Klein–Gordon levels of a spinless particle in the cut-off Coulomb potential, from both sides

In the continuum in three dimensions (ħ = c = 1, unit mass), (E − V)²ψ = (1 − ∇²)ψ with V = −1.2/(r + 10). Bound the lowest positive E for ℓ = 0, ℓ = 1 and ℓ = 2. Errors are relative to the binding energy 1 − E.

Bounds are rounded outwards (lower ones down, upper ones up). Errors come from the printed numbers.

In each sector, and for any φ(r), completing a square gives 1 − ∇² ≥ M = 1 + φ′ + (2ℓ + 2)φ/r − φ². A solution needs (E − V)² ≥ M somewhere, and V ≤ 0, so E ≥ inf L with L = V + √M. From above, a trial energy E < 1 is at or above the level once ⟨(E − V)²⟩ ≥ 1 + ⟨p²⟩ in some state, so any reduced radial function u gives E ≤ ⟨V⟩ + √(1 + ⟨p²⟩ − ⟨V²⟩ + ⟨V⟩²). From a simple start, and with coefficients from convex optimization, each step adds the term that does best and can be rounded and proved in interval arithmetic, with near ties going to the shorter formula. A few of the others, picked by rank, are compared with it, using unrounded and uncertified optima. The tables give L at a few radii, the lower bound's error, and the time to round and prove it. Errors are measured from the middle of a validated node count's interval.

Take ℓ = 0.
1. With φ = 0.17, M = 0.34/r + 0.9711 and L ≥ 0.9387, tightest at r ≈ 6.0.
2. Adding r/√(100 + r²) removes 93% of the error. That gain would be 99% as large with r e^(−0.05r) and 56% with r/(20 + r). With φ = 0.043 + 0.2053r/√(100 + r²), M = 0.086/r + 0.998151 + 0.6159/√(100 + r²) − 0.0176558r/√(100 + r²) − 0.04214809r²/(100 + r²) − 0.2053r²/(100 + r²)^(3/2) and L ≥ 0.9447, tightest at r ≈ 3.6 and 11.
3. Adding 1/(5 + r) removes 57% of the error. That gain would be 80% as large with r/√(4 + r²) and 26% with e^(−0.2r). With φ = 0.18 + 0.092r/√(100 + r²) − 0.897/(5 + r), φ′ + 2φ/r = 0.36/r + 0.184(150 + r²)/(100 + r²)^(3/2) − 0.897(10 + r)/(r(5 + r)²) and L ≥ 0.94495, tightest at r ≈ 9.1.
4. Adding r/(10 + r) removes 93% of the error. That gain would be 96% as large with e^(−0.5r) and 31% with 1/(2 + r). With φ = 0.131 + 0.012r/√(100 + r²) − 0.655/(5 + r) + 0.18293r/(10 + r), φ′ + 2φ/r = 0.262/r + 0.024(150 + r²)/(100 + r²)^(3/2) − 0.655(10 + r)/(r(5 + r)²) + 0.36586(15 + r)/(10 + r)² and L ≥ 0.945129, tightest at r ≈ 4.3 and 12.
A node count gives 0.94514158 < E < 0.94514159.
step | L(2) | L(4.2) | L(7.7) | L(12) | L(20) | error | time
1 | 0.9682 | 0.9412 | 0.9398 | 0.9452 | 0.9540 | 12% | 20 ms
2 | 0.94675 | 0.94477 | 0.94492 | 0.94473 | 0.94648 | 0.80% | 90 ms
3 | 0.94499 | 0.94511 | 0.94499 | 0.94512 | 0.94673 | 0.35% | 0.1 s
4 | 0.945244 | 0.945129 | 0.945137 | 0.945129 | 0.945158 | 0.023% | 0.2 s
u = r e^(−0.17r) has ⟨p²⟩ = 0.0289, ⟨V⟩ ≈ −0.06800 and ⟨V²⟩ ≈ 0.00490, so the root is about 1.01421 and E ≤ 0.9463 (2.1%). u = r e^(−0.244√(r² + 64)) has ⟨p²⟩ ≈ 0.02796751, ⟨V⟩ ≈ −0.06863431 and ⟨V²⟩ ≈ 0.00491641, so the root is about 1.01378586 and E ≤ 0.9451516 (0.018%). The Schrödinger level, near 0.945339 with its rest mass, is too high by about 0.36%.

Take ℓ = 1. As V ≥ −1.2/r, N = ½ + √(2.25 − 1.44) ≈ 1.40000 gives E ≥ N/√(N² + 1.44) ≥ 0.759 (533%).
1. With φ = 0.17, M = 0.68/r + 0.9711 and L ≥ 0.9591, tightest at r ≈ 11.
2. Adding e^(−0.1r) removes 96% of the error. That gain would be 95% as large with 1/(10 + r). With φ = 0.217 − 0.177e^(−0.1r), M = 0.868/r + 0.952911 − 0.708e^(−0.1r)/r + 0.094518e^(−0.1r) − 0.031329e^(−0.2r) and L ≥ 0.96182, tightest at r ≈ 7.7 and 17.
3. Adding r/(5 + r) removes 40% of the error. That gain would be 99% as large with 1/(10 + r). With φ = 0.11 − 0.109e^(−0.1r) + 0.1217r/(5 + r), M = 0.44/r + 0.9879 − 0.436e^(−0.1r)/r + 0.03488e^(−0.1r) − 0.011881e^(−0.2r) + 0.6085/(5 + r) − 0.026774r/(5 + r) + 0.0265306r e^(−0.1r)/(5 + r) − 0.1217r/(5 + r)² − 0.01481089r²/(5 + r)² and L ≥ 0.961864, tightest at r ≈ 16.
A node count gives 0.96193055 < E < 0.96193056.
step | L(4) | L(8.5) | L(13) | L(20) | L(30) | error | time
1 | 0.9825 | 0.9604 | 0.9595 | 0.9625 | 0.9669 | 7.4% | 20 ms
2 | 0.96335 | 0.96183 | 0.96186 | 0.96187 | 0.96262 | 0.29% | 60 ms
3 | 0.961929 | 0.961920 | 0.961883 | 0.961934 | 0.962601 | 0.17% | 0.1 s
u = r² e^(−0.17r) has ⟨p²⟩ = 0.0289, ⟨V⟩ ≈ −0.051903 and ⟨V²⟩ ≈ 0.002870, so the root is about 1.014260 and E ≤ 0.96236 (1.1%). u = r² e^(−0.216√(r² + 100)) has ⟨p²⟩ ≈ 0.02878944, ⟨V⟩ ≈ −0.05228900 and ⟨V²⟩ ≈ 0.00287116, so the root is about 1.01422503 and E ≤ 0.9619361 (0.015%).

Take ℓ = 2. As V ≥ −1.2/r, N = ½ + √(6.25 − 1.44) ≈ 2.69317 gives E ≥ N/√(N² + 1.44) ≥ 0.9134 (213%).
1. With φ = 0.17, M = 1.02/r + 0.9711 and L ≥ 0.9709, tightest at r ≈ 18.
2. Adding r/√(400 + r²) removes 96% of the error. That gain would be 98% as large with r/(25 + r²). With φ = 0.07 + 0.1334r/√(400 + r²), M = 0.42/r + 0.9951 + 0.9338/√(400 + r²) − 0.018676r/√(400 + r²) − 0.01779556r²/(400 + r²) − 0.1334r²/(400 + r²)^(3/2) and L ≥ 0.972237, tightest at r ≈ 13 and 24.
3. Adding r e^(−0.5r) removes 52% of the error. That gain would be 87% as large with 1/(5 + r). With φ = 0.068 + 0.1355r/√(400 + r²) − 0.0334r e^(−0.5r), φ′ + 6φ/r = 0.408/r + 0.271(1400 + 3r²)/(400 + r²)^(3/2) + 0.0167(r − 14)e^(−0.5r) and L ≥ 0.972269, tightest at r ≈ 11 and 24.
A node count gives 0.97229871 < E < 0.97229872.
step | L(8) | L(14) | L(20) | L(28) | L(40) | error | time
1 | 0.9815 | 0.9717 | 0.9710 | 0.9722 | 0.9743 | 5.0% | 20 ms
2 | 0.972903 | 0.972248 | 0.972251 | 0.972259 | 0.972571 | 0.22% | 70 ms
3 | 0.972306 | 0.972284 | 0.972284 | 0.972290 | 0.972589 | 0.11% | 0.2 s
u = r³ e^(−0.16r) has ⟨p²⟩ = 16/625 = 0.0256, ⟨V⟩ ≈ −0.040179 and ⟨V²⟩ ≈ 0.001722, so the root is about 1.012666 and E ≤ 0.97249 (0.69%). u = r^3.83 e^(−0.207r) has ⟨p²⟩ ≈ 0.02659185, ⟨V⟩ ≈ −0.04086087 and ⟨V²⟩ ≈ 0.00175700, so the root is about 1.01316556 and E ≤ 0.9723047 (0.022%).

Without the node counts, the best bounds above put the steps from one of these levels to the next between 0.016712 and 0.016808, and between 0.01033 and 0.01045.